Casimir bounds for spins 5/2 on a polyhedron of 14 triangles and 6 quadrilaterals

All 15 sites have spin s = 5/2. H = Σ J Sᵢ·Sⱼ over 33 bonds:
J = 1 on the path 1–2–…–15, 1–3, 1–4, 1–11, 2–11, 2–12, 3–8, 3–14, 4–6, 5–7, 5–8, 6–10, 6–11, 7–9, 8–14, 9–15, 10–13, 10–15, 12–14, 13–15
Bound E₀, the lowest of its 4.7×10¹¹ energies, by splitting H into solvable pieces.

Bounds are rounded outwards (lower ones down, upper ones up). Gaps, the slack and its shares come from the printed numbers.

If H is a sum of pieces, E₀ is at least the sum of their lowest eigenvalues. S(A) sums the spins on the sites A, so S(A)² = Σ s(s+1) + 2Σ Sᵢ·Sⱼ. Two such spins of sizes a and b, coupled to c (written a ⊗ b → c), have S(A)·S(B) = [c(c+1) − a(a+1) − b(b+1)]/2. Images are under the 6 symmetries generated by (1 2)(3 11)(4 12)(5 13)(6 14)(7 15)(8 10) and (1 5)(2 7)(3 6)(8 11)(9 12)(10 14)(13 15).

Minimizing each bond, E₀ ≥ −33×(5/2)×(5/2 + 1) = −288.75. That would need S₃·S(1,2,4,8,14) = −5×8.75 = −43.75, below its minimum −33.75.

A star is a site with some of its neighbours. A linear program shares the couplings among stars:
  0.5 S₃·S(1,2,4,8,14) ≥ −0.5×(5/2)×(25/2 + 1) = −16.875 [6 images]
  0.5 S₁·S(2,3,4,11) ≥ −0.5×(5/2)×(10 + 1) = −13.75 [6 images]
  0.5 S₄·S(1,3,5,6) ≥ −0.5×(5/2)×(10 + 1) = −13.75; likewise S₉·S(7,8,10,15) and S₁₂·S(2,11,13,14)
Pairs in several pieces get their full J: 2×0.5 = 1 on 1–2, 1–3, 1–4, 1–11, 3–4, 3–8 (and pairs equivalent by symmetry). So E₀ ≥ −6×16.875 − 6×13.75 − 3×13.75 = −225. No weights do better: ⟨Sᵢ·Sⱼ⟩ = −8.75 on 1–2; −6.25 on 1–3, 1–4, 1–11; −7.5 on 3–4; −6.875 on 3–8 (and images) obeys all such inequalities at this energy. But it makes S(1,2,3)² = 26.25 + 2×(−8.75 − 2×6.25) = −16.25, below its minimum 0.75.

Adding triangles:
  0.25 S₄·S(1,3,5,6) ≥ −0.25×(5/2)×(10 + 1) = −6.875; likewise S₉·S(7,8,10,15) and S₁₂·S(2,11,13,14)
  0.25 S₁·S(4,11) ≥ −0.25×(5/2)×(5 + 1) = −3.75; likewise S₂·S(3,12), S₅·S(4,8), S₇·S(6,9), S₁₃·S(10,12) and S₁₅·S(9,14)
  0.25 S(1,2,3)² ≥ 0.25×(1/2)×(3/2) = 0.1875; likewise S(1,2,11)², S(5,6,7)², S(5,7,8)², S(10,13,15)² and S(13,14,15)²
  0.25 S(1,3,4)² ≥ 0.25×(1/2)×(3/2) = 0.1875; likewise S(2,11,12)², S(4,5,6)², S(7,8,9)², S(9,10,15)² and S(12,13,14)²
  0.25 S₃·S(2,4) ≥ −0.25×(5/2)×(5 + 1) = −3.75; likewise S₆·S(4,7), S₈·S(5,9), S₁₀·S(9,13), S₁₁·S(1,12) and S₁₄·S(12,15)
  0.5 S(3,8,14)² ≥ 0.5×(1/2)×(3/2) = 0.375; likewise S(6,10,11)²
Pairs in several pieces get their full J: 2×0.5 = 1 on 1–2, 1–3; 0.5 + 2×0.25 = 1 on 1–4, 1–11, 3–4 (and pairs equivalent by symmetry). Subtract the squares' s(s+1) terms, 12×8.75 = 105. So E₀ ≥ −3×6.875 − 6×3.75 + 6×0.1875 + 6×0.1875 − 6×3.75 + 2×0.375 − 105 = −167.625. Bicliques such as S(1,2)·S(3,11) gain nothing.

Any state's mean energy bounds E₀ from above. A collinear state with 2, 4, 7, 8, 10, 11, 14 down frustrates 1–3, 2–11, 5–6, 7–8, 8–14, 9–15, 10–11, 12–13, 13–15 and gives −24×6.25 + 9×6.25 = −93.75. In a coupled state Sᵢ acts as gᵢS(A) (projection theorem), with g = 1 at first. Joining A to B adds the energy K times the product S(A)·S(B), where K = Σ J gᵢgⱼ over the bonds between them:
  Align S(1,6,12) to 15/2: g = 1/3.
  Align S(2,4,7) to 15/2: g = 1/3.
  Align S(3,5,9) to 15/2: g = 1/3.
  Align S(10,14) to 5: g = 1/2.
  S₁₃ with S₁₅, 5/2 ⊗ 5/2 → 3: product (12 − 8.75 − 8.75)/2 = −2.75, K = 1, energy −2.75; g scales by 1/2 and 1/2.
  S(1,6,12) with S₁₁, 15/2 ⊗ 5/2 → 5: product (30 − 63.75 − 8.75)/2 = −21.25, K = 3×1×(1/3) = 1, energy −21.25; g scales by (63.75 − 21.25)/30 = 17/12 and −5/12.
  S(10,14) with S(13,15), 5 ⊗ 3 → 2: product (6 − 30 − 12)/2 = −18, K = 4×1×(1/2)×(1/2) = 1, energy −18; g scales by (30 − 18)/6 = 2 and −1.
  S(3,5,9) with S₈, 15/2 ⊗ 5/2 → 5: product (30 − 63.75 − 8.75)/2 = −21.25, K = 3×1×(1/3) = 1, energy −21.25; g scales by (63.75 − 21.25)/30 = 17/12 and −5/12.
  S(2,4,7) with S(10,13,14,15), 15/2 ⊗ 2 → 19/2: product (99.75 − 63.75 − 6)/2 = 15, K = 0, energy 0; g scales by (63.75 + 15)/99.75 = 15/19 and 4/19.
  S(1,6,11,12) with S(3,5,8,9), 5 ⊗ 5 → 10: product (110 − 30 − 30)/2 = 25, K = 2×1×(17/36)×(17/36) = 289/648, energy 7225/648; g scales by 1/2 and 1/2.
  S(1,3,5,6,8,9,11,12) with S(2,4,7,10,13,14,15), 10 ⊗ 19/2 → 1/2: product (0.75 − 110 − 99.75)/2 = −104.5, K = 10×1×(17/72)×(5/19) + 4×1×(4/19)×(17/72) + 2×1×(−5/24)×(5/19) + 2×1×(−5/24)×(4/19) + 2×1×(−2/19)×(17/72) = 98/171, energy −539/9.
So E₀ ≤ −2.75 − 2×21.25 − 18 + 7225/648 − 539/9 < −111.98, with S = 1/2.

method | certified E₀ | relative gap to −127.61
33 bonds | ≥ −288.75 | 126%
+ 255 stars | ≥ −225.00 | 76%
+ 14 triangles | ≥ −167.63 | 31%
+ 15 bicliques | ≥ −167.63 | 31%
+ mixtures of S(A)², S(B)², S(A)·S(B) on pairs, ≤ 6 connected sites, stars or bicliques (0.5 s) | ≥ −139.78 | 9.5%
SDP, ⟨O†O⟩ ≥ 0 for O linear in the spins (21 moments, <0.1 s) | ≥ −157.29 | 23%
SDP, O quadratic (987 moments, 2 s) | ≥ −130.66 | 2.4%
collinear | ≤ −93.75 | 27%
coupled | ≤ −111.98 | 12%
matrix-product state (80 multiplets kept, S = 1/2, 8 s) | ≤ −127.61 | 0

Uncertified ⟨Sᵢ·Sⱼ⟩, averaged over images, in the matrix-product state (coupled state in brackets): −5.18 (−5.25) on 1–2, 1.52 (2.27) on 1–3, −4.49 (−3.46) on 1–4, −6.14 (−6.03) on 1–11, −6.11 (−6.26) on 3–4, −3.44 (−2.56) on 3–8. The last split's slack, −127.61 + 167.625 = 40.015, divides among its pieces by how far their means in that state (from unrounded correlations) exceed their minima:
piece | mean | minimum | share with images
0.25 S(1,3,4)² | 2.02 | 0.1875 | 27%
0.25 S(1,2,3)² | 1.66 | 0.1875 | 22%
0.25 S₁·S(4,11) | −2.66 | −3.75 | 16%
0.5 S(3,8,14)² | 2.8 | 0.375 | 12%
0.25 S₄·S(1,3,5,6) | −5.3 | −6.875 | 12%
0.25 S₃·S(2,4) | −3.06 | −3.75 | 10%
Rounding makes the shares total 99%.